Which operators carry a lower bound: two empty orbitals and three lone pairs of the molecule [O]=[Ga][OH]

The molecule GaHO₂ (SMILES [O]=[Ga][OH], with its heavy atoms numbered from the left). It lies in the xy plane. We keep 6 electrons in 7 localized RHF/def2-SVP orbitals, and freeze the other 42. Filled in the mean field: 1 = sp(O1), 2 = pz(O1), 3 = p(O1). Empty: 4 = pz(Ga), 5 = p(Ga), 6 = outer πz(O1–Ga), 7 = outer π(O1–Ga). Outer orbitals lie beyond the valence shells.

Let a_p and b_p remove an up and a down electron from orbital p, and E_pq = a_p†a_q + b_p†b_q. Then H = Σ h_pq E_pq + ½ Σ (pq|rs) (E_pq E_rs − δ_qr E_ps) is defined by these rounded integrals, with h_pq = h_qp and (pq|rs) = (qp|rs) = (rs|pq). Any others are set to zero. That can drop small repulsion integrals. With that and the rounding, this H is only a model of the active space. Energies are in millihartree.
h11 = −4051, h22 = −3431, h33 = −3422, h44 = −1603, h55 = −1632, h66 = −1955, h77 = −1952, h13 = 14, h15 = 77, h17 = −41, h24 = 659, h26 = 686, h35 = 670, h37 = 681, h46 = −578, h57 = −577
(11|11) = 835, (11|22) = 650, (11|33) = 647, (11|44) = 297, (11|55) = 304, (11|66) = 578, (11|77) = 578, (22|22) = 657, (22|33) = 593, (22|44) = 321, (22|55) = 309, (22|66) = 571, (22|77) = 525, (33|33) = 652, (33|44) = 304, (33|55) = 327, (33|66) = 524, (33|77) = 569, (44|44) = 315, (44|55) = 285, (44|66) = 306, (44|77) = 289, (55|55) = 318, (55|66) = 294, (55|77) = 310, (66|66) = 526, (66|77) = 482, (77|77) = 527
(12|12) = 96, (13|13) = 96, (14|14) = 22, (15|15) = 23, (16|16) = 37, (17|17) = 38, (23|23) = 31, (24|24) = 66, (25|25) = 6, (26|26) = 124, (27|27) = 14, (34|34) = 6, (35|35) = 68, (36|36) = 14, (37|37) = 123, (45|45) = 16, (46|46) = 53, (56|56) = 5, (57|57) = 53, (67|67) = 22
(11|13) = −5, (11|15) = −20, (11|17) = 12, (11|24) = −162, (11|26) = −169, (11|35) = −164, (11|37) = −168, (11|46) = 140, (11|57) = 140, (22|15) = −15, (22|17) = 8, (22|24) = −142, (22|26) = −141, (22|35) = −125, (22|37) = −127, (22|46) = 133, (22|57) = 119, (33|15) = −14, (33|17) = 9, (33|24) = −123, (33|26) = −127, (33|35) = −143, (33|37) = −138, (33|46) = 118, (33|57) = 133, (44|24) = −5, (44|26) = −31, (44|35) = −10, (44|37) = −28, (44|46) = 17, (44|57) = 19, (55|13) = 7, (55|15) = −6, (55|24) = −11, (55|26) = −30, (55|35) = −6, (55|37) = −32, (55|46) = 21, (55|57) = 20, (66|15) = −12, (66|17) = 7, (66|24) = −114, (66|26) = −125, (66|35) = −104, (66|37) = −114, (66|46) = 114, (66|57) = 102, (77|13) = −10, (77|15) = −9, (77|17) = 10, (77|24) = −103, (77|26) = −115, (77|35) = −116, (77|37) = −124, (77|46) = 102, (77|57) = 114
(12|14) = −42, (12|16) = −40, (12|56) = 5, (13|15) = −43, (13|17) = −40, (14|16) = 20, (15|17) = 20, (15|24) = 6, (15|26) = 7, (15|35) = 6, (15|37) = 6, (15|46) = −5, (15|57) = −7, (17|26) = −5, (17|37) = −7, (23|25) = −9, (23|27) = −6, (23|34) = −9, (23|36) = −6, (23|45) = 9, (23|47) = 7, (23|56) = 7, (23|67) = 23, (24|26) = 70, (24|35) = 55, (24|37) = 58, (24|46) = −49, (24|57) = −43, (25|27) = 6, (25|34) = 6, (25|36) = 6, (25|67) = −6, (26|35) = 59, (26|37) = 95, (26|46) = −57, (26|57) = −50, (27|34) = 6, (27|36) = 14, (27|67) = −5, (34|36) = 6, (34|67) = −6, (35|37) = 70, (35|46) = −44, (35|57) = −50, (36|67) = −5, (37|46) = −49, (37|57) = −58, (45|67) = 8, (46|57) = 44, (47|67) = 6, (56|67) = 6

E₀ is the lowest energy of this finite-basis H for 6 electrons with total spin 0. ⟨H⟩ is linear in the moments γ_pq = ⟨E_pq⟩ and Γ(pq|rs) = ⟨E_pq E_rs⟩ − δ_qr γ_ps, the spin-free one- and two-electron reduced density matrices (RDMs). As H is real, we can take the state to be real, with γ_pq = γ_qp and Γ(pq|rs) = Γ(rs|pq) = Γ(qp|sr). Minimizing ⟨H⟩ over all values of the moments that meet a chosen set of necessary conditions is a semidefinite program, and gives a lower bound (the variational 2-RDM method, or bootstrap).

Our operators are the excitations E_pq, the triplet excitations M_pq = √6 b_p†a_q, the singlet pairs S_pq = b_q a_p + b_p a_q, the triplet pairs T_pq = √6 a_q a_p, the hole pairs S† and T†, and c_p = √2 a_p and c†. The square roots only clear fractions. Averaging a state over all directions of its spin leaves γ and Γ unchanged, so we always do so, for trial states too. Then γ and Γ determine the averages of our operators' products. Normal ordering gives
⟨E_pq†E_rs⟩ = δ_pr γ_qs + Γ(qp|rs)
⟨M_pq†M_rs⟩ = 3δ_pr γ_qs − Γ(qp|rs) − 2Γ(qs|rp)
⟨S_pq†S_rs⟩ = Γ(pr|qs) + Γ(ps|qr)
⟨T_pq†T_rs⟩ = Γ(pr|qs) − Γ(ps|qr)

The N-representability conditions that we impose are:
- Sum rules, two for the number of electrons and one for the total spin: R = Σ γ_pp − 6, R_pq = Σ_r Γ(pq|rr) − 5γ_pq and V_pq = Σ_r Γ(pr|rq) + γ_pq are zero.
- Box bounds: 0 ≤ γ_pp ≤ 2, 0 ≤ Γ(pp|qq) ≤ 4, and any other γ is within ±1 and Γ within ±2.
- ⟨A†A⟩ ≥ 0 for each single operator A above.
- The square O†O has ⟨O†O⟩ ≥ 0 for every real combination O of the operators in a chosen basis, so that their moment matrix ⟨A†B⟩ is positive semidefinite. It has a block for each type of operator, and the constant 1 counts as type E. Complete blocks give the P (S, T), Q (S†, T†) and G (E, M) conditions.

This H is small enough to diagonalize, so we do that first. To make a trial state, we take the main kets of the exact lowest state, and optimize and round their amplitudes. This trial state, which we don't normalize, gives an upper bound. In its kets, pq creates the singlet pair a_p†b_q† + a_q†b_p†, and pp creates a_p†b_p†.
ψ = 200|11 22 33⟩ − 15|11 33 44⟩ − 14|11 22 55⟩ + 10|11 24 33⟩ − 10|11 24 35⟩ − 8|11 22 77⟩ − 8|11 33 66⟩ + 7|11 22 35⟩ − 7|11 22 57⟩ − 7|11 33 46⟩ − 4|11 24 37⟩ − 4|11 26 35⟩ − 4|11 26 37⟩ + 3|11 24 55⟩ + 3|11 35 44⟩ − 2|11 22 37⟩ + 2|11 23 45⟩ − 2|11 26 33⟩ − 2|22 33 44⟩ − 2|22 33 46⟩ − 2|22 33 55⟩ − 2|22 33 66⟩ − 2|22 33 77⟩ + |11 23 47⟩ + |11 23 56⟩ + |11 23 67⟩ + |11 44 57⟩ + |11 46 57⟩ − |15 24 33⟩ − |22 33 57⟩
Its energy is U ≈ −12612.114, and its correlation energy, counted from its first ket, is 62. The orbitals hold 2.00, 1.96, 1.96, 0.03, 0.03, 0.01 and 0.01 electrons. By the gap we mean U minus the lower bound, and by a gain or loss a rise or fall of the lower bound. We also use E₀ to judge our progress and decide when to stop.

We start with all 211 operators in the basis. The bound is then −12617.09, and the gap is 4.98. Adding the T1 and T2 conditions as well, ⟨O†O + OO†⟩ ≥ 0 for every cubic O, would leave 1.957. The question is which of our operators the bound needs, if we let the gap grow to a limit of about 30. Choices are made before rounding, and ties or very near ties are broken arbitrarily. Gains, losses and computed bounds follow from the rounded gaps, so a very small gain or loss shows as zero. Moments, matrix entries, weights and other diagnostics are each rounded from unrounded values, so they can disagree in the last digits, or show as zero when small. Numbers are computed in floating point unless they are called proved. Proved bounds are rounded outwards, and the windows between them come from the printed numbers, as do percentages. By the minimizer we mean the optimal moments, taken near their analytic centre if they aren't unique.

Leaving aside the smallest blocks:
block | operators | gap without it | gap with no other block
E | 50 | 185.1 | 65.0
M | 49 | 7.06 | 861
S | 28 | 7.47 | 8906
S† | 28 | 10.67 | 9489
T | 21 | 6.57 | 17740
T† | 21 | 4.98 | 17821

The dual solution is a certificate: it writes ⟨H⟩ as the bound plus nonnegative terms, such as weighted squares. A term's slack is its value in ψ, so the slacks add up to the gap and show where the bound, or ψ, falls short. In a tight certificate, an operator's square can therefore have a large weight only if the operator nearly annihilates ψ. A certificate's split into squares isn't unique, so squares that we quote in different places can come from different splits.

These are some of the certificate's main squares:
weight | operator | slack
482 | E37 + 0.39 E26 + 0.23 E55 + 0.23 E35 + … | 1.1
404 | E26 + 0.24 E24 + 0.19 E44 − 0.14 + … | 0.6
235 | S11† + 0.13 S22† + 0.12 S33† − 0.08 S37† + … | 0.5
188 | M66 + 0.98 M77 + 0.93 M22 + 0.92 M33 + … | 0.2
84 | E76 − 0.75 E67 + 0.73 E32 + 0.6 E56 + … | 0.2
80 | E35 + 0.92 E24 + 0.7 E55 + 0.63 E44 + … | 0.3
78 | M37 + 0.7 M26 − 0.12 M35 + 0.1 M24 + … | 0.2
31 | T27 + T36 − 0.46 T25 − 0.45 T34 + … | 0.1
25 | M24 + 0.97 M35 − 0.36 M44 − 0.34 M55 + … | 0.1
Since E37 takes an electron from the nearly empty outer π(O1–Ga), it nearly annihilates ψ, and its square averages to only 0.014 there.
Since E26 takes an electron from the nearly empty outer πz(O1–Ga), it nearly annihilates ψ, and its square averages to only 0.014 there.

Losses from leaving out sum rules instead: the R_pp → 0.00; the other R_pq → 0.00; the spin rules → 0.17; all but R → 0.81.

We first remove the whole of blocks T†, c and c†, which leaves a gap of 4.98. We then try removing each operator in turn, and drop E11, E14, E16, E41, M11, M47, M65, M67, S12, S13, S14, S16, S17, S12†, S13†, S14†, S15†, S16†, S17†, S23†, S25†, S27†, S34†, S36†, S45†, S47†, S56†, S67†, T16, T46 and T57, which add little. That leaves a gap of 5.13. From here we remove one operator at a time. Removing an operator is like adding an infinite ε to its diagonal entry in the moment matrix. As ε grows, the bound falls at the rate Z, the operator's diagonal entry in the certificate's Gram matrix. But Z shrinks as other operators take over, at first over the range r = −Z/(dZ/dε). So Zr is a rough guide to the loss. It is usually too low, and far too low if the others can't take over fully. One extra solve gives Z and r for every operator, from the interior-point solver's Hessian on the central path at a barrier weight of gap/200. The first time, we try every removal by solving again. After that we try the four with the least Zr, five at random, and those that lost least when last tried. We take the one that loses least, and the tables show it with a random sample of the others that we tried.

Next we remove these, with the gap after each: M76 → 5.14; E61 → 5.14; M63 → 5.15; M56 → 5.16; S15 → 5.17; M23 → 5.19; T15 → 5.20; M74 → 5.22; S26 → 5.24; T12 → 5.27; M41 → 5.29; M72 → 5.32; M32 → 5.35; M52 → 5.38; M54 → 5.40; M36 → 5.40; M34 → 5.40; M43 → 5.43; M45 → 5.45; M25 → 5.45; M27 → 5.46; S27 → 5.49; S36 → 5.50; S37 → 5.53; E31 → 5.57; E21 → 5.62; M51 → 5.67.

With 118 operators left, the gap is 5.67. We try 10 removals, and show 7.
operator | Z | r | Zr | loss
E66 | 20 | 0.0045 | 0.090 | 0.09
E67 | 64 | 0.0052 | 0.33 | 0.84
M16 | 7.8 | 0.0075 | 0.059 | 0.08
M64 | 1.7 | 0.036 | 0.061 | 0.07
S35 | 7.0 | 0.037 | 0.26 | 0.13
T14 | 0.47 | 0.11 | 0.052 | 0.07
T17 | 2.8 | 0.021 | 0.059 | 0.08
We remove T14, which takes a triplet pair from sp(O1) and pz(Ga).
The new minimizer has Γ(16|47) = −0.007 (0.000 in ψ; coefficient 0 in ⟨H⟩) and Γ(15|44) = −0.008 (−0.001 in ψ; coefficient 0 in ⟨H⟩). For A = T67, B = T45, C = T14 and D = T34,
⟨A†A⟩ = Γ(66|77) − Γ(67|76) = 0.0050
⟨A†B⟩ = Γ(46|57) − Γ(47|56) = 0.0069, ⟨B†B⟩ = Γ(44|55) − Γ(45|54) = 0.0187
⟨A†C⟩ = Γ(16|47) − Γ(17|46) = −0.0104, ⟨B†C⟩ = Γ(14|45) − Γ(15|44) = 0.0117, ⟨C†C⟩ = Γ(11|44) − Γ(14|41) = 0.112
⟨A†D⟩ = Γ(36|47) − Γ(37|46) = 0.0030, ⟨B†D⟩ = Γ(34|45) − Γ(35|44) = 0.0302, ⟨C†D⟩ = Γ(13|44) − Γ(14|43) = −0.001, ⟨D†D⟩ = Γ(33|44) − Γ(34|43) = 0.094
So O = A − 0.8B + 0.2C + 0.2D has ⟨O†O⟩ = −0.0023, against 0.0048 in ψ.

Next we remove these, with the gap after each: M16 → 5.80; M61 → 5.84; T17 → 5.92; M12 → 5.97; M14 → 5.97; M21 → 5.97; T13 → 6.02; T36 → 6.09; T27 → 6.10; E74 → 6.18; E72 → 6.23; E63 → 6.29.

With 105 operators left, the gap is 6.29. We try 10 removals, and show 6.
operator | Z | r | Zr | loss
E64 | 9.4 | 0.030 | 0.28 | 1.18
M17 | 7.9 | 0.0079 | 0.062 | 0.07
M44 | 93 | 0.021 | 2.0 | 1.35
M64 | 1.6 | 0.044 | 0.070 | 0.09
S25 | 5.9 | 0.022 | 0.13 | 0.11
T67 | 8.0 | 0.010 | 0.080 | 0.23
We remove M17, which moves an electron from outer π(O1–Ga) to sp(O1) and flips its spin.
The new minimizer has Γ(12|47) = 0.28 (0.00 in ψ; coefficient 0 in ⟨H⟩), γ44 = 0.04, γ77 = 0.01, Γ(11|77) = 0.02, Γ(17|42) = 0.00, Γ(17|71) = −0.01, Γ(22|44) = 0.02 and Γ(24|42) = 0.02. For O = M17 + M24,
⟨O†O⟩ = [3γ77 − 2Γ(11|77) − Γ(17|71)] + [3γ44 − 2Γ(22|44) − Γ(24|42)] − 2[2Γ(12|47) + Γ(17|42)] = 0.00 + 0.06 − 1.12 = −1.06, against 0.04 in ψ.

Next we remove these, with the gap after each: M64 → 6.41; S35 → 6.50; T25 → 6.59.

With 101 operators left, the gap is 6.59. We try 13 removals, and show 6.
operator | Z | r | Zr | loss
M13 | 11 | 0.013 | 0.14 | 0.10
M53 | 0.36 | 2.4 | 0.86 | 1.50
M75 | 1.9 | 0.049 | 0.093 | 0.11
S25 | 4.8 | 0.032 | 0.15 | 0.18
T24 | 6.9 | 0.012 | 0.083 | 0.19
T35 | 5.2 | 0.022 | 0.11 | 0.15
We remove M13, which moves an electron from p(O1) to sp(O1) and flips its spin.
The new minimizer has Γ(16|63) = −0.011 (0.000 in ψ; coefficient 0 in ⟨H⟩) and γ33 = 1.952 (1.961 in ψ). For A = M13, B = M66 and C = M31,
⟨A†A⟩ = 3γ33 − 2Γ(11|33) − Γ(13|31) = 0.012
⟨A†B⟩ = −Γ(13|66) − 2Γ(16|63) = 0.023, ⟨B†B⟩ = 3γ66 − 3Γ(66|66) = 0.021
⟨A†C⟩ = −3Γ(13|13) = −0.021, ⟨B†C⟩ = −Γ(13|66) − 2Γ(16|63) = 0.023, ⟨C†C⟩ = 3γ11 − 2Γ(11|33) − Γ(13|31) = 0.14
So O = A − 0.8B + 0.3C has ⟨O†O⟩ = −0.022, against 0.023 in ψ.

Next we remove these, with the gap after each: M75 → 6.78; T35 → 6.91; M71 → 7.05; E52 → 7.21; M15 → 7.42; E43 → 7.62.

With 94 operators left, the gap is 7.62. We try 15 removals, and show 8.
operator | Z | r | Zr | loss
E26 | 465 | 0.053 | 25 | 106.0
M57 | 24 | 0.014 | 0.34 | 0.32
S25 | 5.3 | 0.035 | 0.19 | 0.23
S34 | 4.6 | 0.034 | 0.16 | 0.30
S46 | 109 | 0.011 | 1.2 | 1.27
S47 | 49 | 0.0085 | 0.42 | 0.37
T47 | 12 | 0.019 | 0.23 | 0.39
T67 | 7.6 | 0.014 | 0.11 | 0.27
We remove S25, which takes a singlet pair from pz(O1) and p(Ga).
The new minimizer has Γ(24|55) = −0.027 (−0.015 in ψ; coefficient −22 in ⟨H⟩). For A = S45, B = S25 and C = S23,
⟨A†A⟩ = Γ(44|55) + Γ(45|54) = 0.011
⟨A†B⟩ = Γ(24|55) + Γ(25|54) = −0.021, ⟨B†B⟩ = Γ(22|55) + Γ(25|52) = 0.030
⟨A†C⟩ = Γ(24|35) + Γ(25|34) = −0.14, ⟨B†C⟩ = Γ(22|35) + Γ(23|52) = 0.07, ⟨C†C⟩ = Γ(22|33) + Γ(23|32) = 1.92
So O = A + 0.5B + 0.05C has ⟨O†O⟩ = −0.0082, against 0.0016 in ψ.

Next we remove these, with the gap after each: T67 → 8.08; T56 → 8.20; S34 → 8.39.

With 90 operators left, the gap is 8.39. We try 11 removals, and show 7.
operator | Z | r | Zr | loss
E34 | 9.0 | 0.031 | 0.28 | 4.03
M31 | 0.51 | 0.22 | 0.11 | 0.42
M73 | 0.30 | 2.7 | 0.81 | 1.51
S47 | 37 | 0.0068 | 0.25 | 0.22
S56 | 26 | 0.0065 | 0.17 | 0.31
T24 | 5.7 | 0.018 | 0.10 | 0.37
T47 | 8.4 | 0.015 | 0.13 | 0.23
We remove S47, which takes a singlet pair from pz(Ga) and outer π(O1–Ga).
The new minimizer has Γ(44|57) = 0.0080 (0.0049 in ψ; coefficient 38 in ⟨H⟩) and Γ(45|74) = 0.0013 (−0.0009 in ψ; coefficient 0 in ⟨H⟩). For A = S47 and B = S45,
⟨A†A⟩ = Γ(44|77) + Γ(47|74) = 0
⟨A†B⟩ = Γ(44|57) + Γ(45|74) = 0.0093, ⟨B†B⟩ = Γ(44|55) + Γ(45|54) = 0.011
So O = A − 0.6B has ⟨O†O⟩ = −0.0072, against 0.00073 in ψ.

Next we remove these, with the gap after each: T47 → 8.90; S56 → 9.13.

With 87 operators left, the gap is 9.13. We try 10 removals, and show 6.
operator | Z | r | Zr | loss
E32 | 26 | 0.031 | 0.81 | 0.82
E37 | 439 | 0.070 | 31 | 110.5
E54 | 7.2 | 0.027 | 0.19 | 0.30
E65 | 2.8 | 0.047 | 0.13 | 20.67
S44† | 0.24 | 3.0 | 0.72 | 2.36
T24 | 5.5 | 0.019 | 0.10 | 0.35
We remove E54, which moves an electron from pz(Ga) to p(Ga). That makes E23 matter more: its loss rises from 0.76 to 1.45.
The new minimizer has Γ(23|45) = −0.018 (0.000 in ψ; coefficient 18 in ⟨H⟩) and Γ(23|54) = −0.041 (−0.027 in ψ; coefficient 18 in ⟨H⟩). For A = E54, B = E32, C = E45 and D = E23,
⟨A†A⟩ = γ44 + Γ(45|54) = 0.043
⟨A†B⟩ = Γ(23|54) = −0.0409, ⟨B†B⟩ = γ22 + Γ(23|32) = 0.051
⟨A†C⟩ = Γ(45|45) = 0.0030, ⟨B†C⟩ = Γ(23|45) = −0.0176, ⟨C†C⟩ = γ55 + Γ(45|54) = 0.044
⟨A†D⟩ = Γ(23|45) = −0.0176, ⟨B†D⟩ = Γ(23|23) = 0.0081, ⟨C†D⟩ = Γ(23|54) = −0.0409, ⟨D†D⟩ = γ33 + Γ(23|32) = 0.055
So O = A + 0.9B + 0.9C + 0.8D has ⟨O†O⟩ = −0.017, against 0.016 in ψ.

Next we remove these, with the gap after each: T34 → 9.59; T24 → 9.93.

With 84 operators left, the gap is 9.93. We try 11 removals, and show 8.
operator | Z | r | Zr | loss
E65 | 4.0 | 0.039 | 0.16 | 20.8
M31 | 0.57 | 0.23 | 0.13 | 0.49
M73 | 0.35 | 3.0 | 1.1 | 1.76
S23 | 0.75 | 1.3 | 1.0 | 1.02
S57 | 48 | 0.0079 | 0.38 | 2.40
S67 | 81 | 0.011 | 0.89 | 0.42
S66† | 0.26 | 3.5 | 0.91 | 1.38
T26 | 83 | 0.0015 | 0.12 | 0.38
We remove T26, which takes a triplet pair from pz(O1) and outer πz(O1–Ga).
The new minimizer has Γ(23|67) = −0.009 (0.000 in ψ; coefficient 46 in ⟨H⟩), Γ(22|66) = 0.006, Γ(26|62) = 0.006, Γ(27|63) = 0.000, Γ(33|77) = 0.006 and Γ(37|73) = 0.006. For O = T26 + T37,
⟨O†O⟩ = [Γ(22|66) − Γ(26|62)] + [Γ(33|77) − Γ(37|73)] + 2[Γ(23|67) − Γ(27|63)] = 0.0000 + 0.0000 − 0.0180 = −0.0180, against 0.0024 in ψ.

Next we remove these, with the gap after each: T37 → 10.31; M31 → 10.79; S67 → 11.32; T23 → 11.95; T45 → 11.95; S11 → 12.68.

With 77 operators left, the gap is 12.68. We try 16 removals, and show 8.
operator | Z | r | Zr | loss
E15 | 55 | 0.027 | 1.5 | 44.5
E34 | 14 | 0.012 | 0.17 | 3.88
E36 | 30 | 0.0059 | 0.18 | 2.80
E37 | 437 | 0.070 | 31 | 117.5
E51 | 0.27 | 2.3 | 0.62 | 1.68
S66 | 49 | 0.014 | 0.69 | 0.54
S77 | 46 | 0.017 | 0.78 | 3.55
S77† | 0.41 | 5.4 | 2.2 | 2.64
We remove S66, which takes a singlet pair from outer πz(O1–Ga).
The new minimizer has Γ(36|36) = −0.12 (0.00 in ψ; coefficient 14 in ⟨H⟩), Γ(33|33) = 1.92, Γ(35|35) = −0.15, Γ(55|55) = 0.012, Γ(56|56) = −0.001 and Γ(66|66) = 0.002. For O = S66 + 0.7 S55 + 0.1 S33,
⟨O†O⟩ = 2Γ(66|66) + 0.98Γ(55|55) + 0.02Γ(33|33) + 2.8Γ(56|56) + 0.4Γ(36|36) + 0.28Γ(35|35) = 0.004 + 0.012 + 0.038 − 0.003 − 0.048 − 0.042 = −0.039, against 0.019 in ψ.

With 76 operators left, the gap is 13.22. We try 13 removals, and show 7.
operator | Z | r | Zr | loss
E34 | 17 | 0.012 | 0.20 | 3.98
E53 | 7.9 | 3.0 | 24 | 49.3
E55 | 146 | 0.10 | 15 | 1233
E62 | 6.6 | 1.9 | 13 | 23.3
S23 | 0.42 | 1.5 | 0.63 | 0.88
S24 | 3.5 | 0.061 | 0.21 | 1.11
S45 | 38 | 0.037 | 1.4 | 0.88
We remove S23, which takes a singlet pair from pz(O1) and p(O1).
The new minimizer has Γ(24|35) = −0.28 (−0.21 in ψ; coefficient 110 in ⟨H⟩), Γ(44|55) = 0 (0.014 in ψ), Γ(25|34) = 0.04 (0.07 in ψ; coefficient 12 in ⟨H⟩), Γ(22|33) = 3.76, Γ(23|32) = −1.88 and Γ(45|54) = 0. For O = S45 + 0.1 S23,
⟨O†O⟩ = [Γ(44|55) + Γ(45|54)] + 0.01[Γ(22|33) + Γ(23|32)] + 0.2[Γ(24|35) + Γ(25|34)] = 0.000 + 0.019 − 0.048 = −0.029, against 0.0033 in ψ.

Next we remove S45, which leaves a gap of 14.10.

With 74 operators left, the gap is 14.10. We try 11 removals, and show 7.
operator | Z | r | Zr | loss
E15 | 50 | 0.027 | 1.4 | 44.5
E66 | 53 | 0.016 | 0.85 | 74.8
M44 | 80 | 0.034 | 2.7 | 8.79
S24 | 2.1 | 0.058 | 0.12 | 0.99
S46 | 21 | 0.011 | 0.23 | 0.12
S55 | 6.4 | 0.031 | 0.20 | 27.8
S35† | 5.8 | 0.13 | 0.75 | 12.78
We remove S46, which takes a singlet pair from pz(Ga) and outer πz(O1–Ga).
The new minimizer has Γ(45|65) = 0.021 (0.000 in ψ; coefficient 0 in ⟨H⟩), Γ(44|66) = 0.007, Γ(46|64) = 0.000 and Γ(55|55) = 0.014. For O = S46 − 0.8 S55,
⟨O†O⟩ = [Γ(44|66) + Γ(46|64)] + 1.28Γ(55|55) − 3.2Γ(45|65) = 0.007 + 0.018 − 0.067 = −0.042, against 0.018 in ψ.

Next we remove these, with the gap after each: S24 → 15.16; E32 → 15.88; S22 → 16.71.

With 70 operators left, the gap is 16.71. We try 12 removals, and show 6.
operator | Z | r | Zr | loss
E56 | 11 | 0.024 | 0.26 | 27.8
E71 | 0.30 | 1.6 | 0.48 | 1.08
M22 | 67 | 0.025 | 1.7 | 4.75
M57 | 19 | 0.035 | 0.67 | 1.13
S33 | 0.22 | 1.1 | 0.24 | 0.19
S26† | 4.0 | 0.19 | 0.76 | 160.1
We remove S33, which takes a singlet pair from p(O1).
The new minimizer has Γ(45|45) = −0.016 (0.000 in ψ; coefficient 16 in ⟨H⟩), Γ(33|33) = 1.91, Γ(34|34) = −0.03, Γ(35|35) = −0.145, Γ(44|44) = 0.020 and Γ(55|55) = 0.013. For O = S55 + 0.6 S44 + 0.1 S33,
⟨O†O⟩ = 2Γ(55|55) + 0.72Γ(44|44) + 0.02Γ(33|33) + 2.4Γ(45|45) + 0.4Γ(35|35) + 0.24Γ(34|34) = 0.026 + 0.014 + 0.038 − 0.038 − 0.058 − 0.007 = −0.025, against 0.016 in ψ.

With 69 operators left, the gap is 16.90. We try 13 removals, and show 6.
operator | Z | r | Zr | loss
E56 | 11 | 0.023 | 0.25 | 27.7
E71 | 0.30 | 1.6 | 0.48 | 1.05
M33 | 49 | 0.023 | 1.1 | 267.9
M35 | 19 | 0.11 | 2.1 | 2.74
M46 | 17 | 0.054 | 0.92 | 15.9
S57 | 17 | 0.014 | 0.24 | 2.20
We remove E71, which moves an electron from sp(O1) to outer π(O1–Ga).

With 68 operators left, the gap is 17.95. We try 14 removals, and show 7.
operator | Z | r | Zr | loss
1 | 394 | 0.0022 | 0.87 | 35.5
E15 | 44 | 0.031 | 1.4 | 54.0
E51 | 0.33 | 2.3 | 0.76 | 1.91
E76 | 31 | 0.025 | 0.78 | 66.7
M44 | 79 | 0.040 | 3.2 | 24.5
M57 | 19 | 0.043 | 0.82 | 1.42
S57 | 18 | 0.014 | 0.25 | 2.24
We remove M57, which moves an electron from outer π(O1–Ga) to p(Ga) and flips its spin.
The new minimizer has Γ(45|76) = 0.017 (0.000 in ψ; coefficient 16 in ⟨H⟩), Γ(55|77) = 0.017 (0.003 in ψ), γ66 = 0.013, γ77 = 0.013, Γ(44|66) = 0.007, Γ(46|64) = 0.003, Γ(46|75) = 0.009 and Γ(57|75) = 0.003. For O = M57 + 0.8 M46,
⟨O†O⟩ = [3γ77 − 2Γ(55|77) − Γ(57|75)] + 0.64[3γ66 − 2Γ(44|66) − Γ(46|64)] − 1.6[2Γ(45|76) + Γ(46|75)] = 0.002 + 0.014 − 0.069 = −0.053, against 0.034 in ψ.

Next we remove these, with the gap after each: S57 → 21.82; S77 → 23.20.

With 65 operators left, the gap is 23.20. We try 11 removals, and show 9.
operator | Z | r | Zr | loss
E15 | 46 | 0.061 | 2.8 | 64.8
E34 | 19 | 0.022 | 0.42 | 19.4
E36 | 33 | 0.016 | 0.53 | 2.68
E51 | 0.51 | 2.2 | 1.1 | 2.93
E64 | 13 | 0.36 | 4.7 | 107.5
E67 | 28 | 0.015 | 0.42 | 93.8
E76 | 41 | 0.029 | 1.2 | 64.0
M35 | 16 | 0.088 | 1.4 | 2.36
S44 | 4.2 | 0.10 | 0.42 | 24.6
We remove M35, which moves an electron from p(Ga) to p(O1) and flips its spin. That makes the constant matter more: its loss rises from 37.5 to 88.8.
The new minimizer has Γ(25|34) = −0.10 (0.07 in ψ; coefficient 12 in ⟨H⟩) and Γ(23|54) = −0.001 (−0.027 in ψ; coefficient 18 in ⟨H⟩). For A = M35, B = M24, C = M42 and D = M53,
⟨A†A⟩ = 3γ55 − 2Γ(33|55) − Γ(35|53) = 0.05
⟨A†B⟩ = −2Γ(23|54) − Γ(24|53) = −0.08, ⟨B†B⟩ = 3γ44 − 2Γ(22|44) − Γ(24|42) = 0.13
⟨A†C⟩ = −Γ(24|35) − 2Γ(25|34) = 0.48, ⟨B†C⟩ = −3Γ(24|24) = 0.64, ⟨C†C⟩ = 3γ22 − 2Γ(22|44) − Γ(24|42) = 5.67
⟨A†D⟩ = −3Γ(35|35) = 0.49, ⟨B†D⟩ = −Γ(24|35) − 2Γ(25|34) = 0.48, ⟨C†D⟩ = −2Γ(23|54) − Γ(24|53) = −0.08, ⟨D†D⟩ = 3γ33 − 2Γ(33|55) − Γ(35|53) = 5.72
So O = A + 0.9B − 0.2C − 0.2D has ⟨O†O⟩ = −0.33, against 0.20 in ψ.

Next we remove E36, which leaves a gap of 28.66.

Every removal that we try now would take the gap past our limit, so we stop. A check of all the removals shows that the cheapest, of M77, would raise it to 32.2. We end with these 63 operators, for which the bound is −12640.77 and the gap is 28.66:
Block E: all but E11, E14, E16, E21, E31, E32, E36, E41, E43, E52, E54, E61, E63, E71, E72 and E74
Block M: M22, M24, M26, M33, M37, M42, M44, M46, M53, M55, M62, M66, M73, M77
Block S: S44, S55
Block S†: S11†, S22†, S24†, S26†, S33†, S35†, S37†, S44†, S46†, S55†, S57†, S66†, S77†

Losses don't add. Two operators that can stand in for each other lose more together than the sum, and two that need each other lose less. We try a random 40 of the 1159 pairs that share an orbital or a block. These are the three that lose most relative to the sum, the two that lose least, and three more at random:
A | B | without A | without B | without both
E12 | E17 | 39.8 | 206.0 | 245.8
E13 | E15 | 132.6 | 82.3 | 187.1
E13 | E77 | 132.6 | 126.7 | 218.7
E22 | M22 | 194.4 | 5.6 | 484
E23 | E46 | 112.0 | 117.9 | 220.9
E37 | M53 | 186.0 | 49.1 | 233.1
E67 | E77 | 113.9 | 126.7 | 505
M37 | M73 | 6.2 | 3.6 | 104.1

The sum-of-squares certificate for the conditions that we chose, rounded to rational numbers and verified in exact arithmetic, proves E₀ ≥ −12640.78. These are some of its main squares:
weight | operator | slack
538 | E37 + 0.19 E44 + 0.19 E55 + 0.17 E26 + … | 1.6
507 | E26 + 0.18 E44 + 0.16 E24 + 0.16 E55 + … | 1.2
177 | E44 + 0.77 E55 + 0.6 E35 − 1.61 + … | 2.8
163 | M22 + 0.93 M66 + 0.9 M44 + 0.75 M55 + … | 0.4
135 | M26 − 0.09 M46 − 0.05 M62 − 0.04 M55 + … | 0.8
79 | E24 − 0.68 E66 − 0.6 E46 + 1.08 + … | 1.3
The sum M22 + M44 + M66 is √6 times the spin-lowering operator of pz(O1), pz(Ga) and outer πz(O1–Ga) together, whose spins largely cancel: its square averages to 0.0040 in ψ, against 0.070 for M22 alone.
To see why M26 and M62 go together, note that M26|11 33 66⟩ = −M62|11 22 33⟩. These kets have amplitudes −8 and 200 in ψ, so they cancel in M26 − 0.04 M62. Its square averages to 0.0078 in ψ, against 0.017 for M26 alone.

With the trial state, we have proved −12640.78 ≤ E₀ ≤ −12612.11, a window of 28.67, or 46% of ψ's correlation energy. Our earlier diagonalization gave E₀ ≈ −12614.00, so the lower bound is off by 26.78 and the upper by 1.89.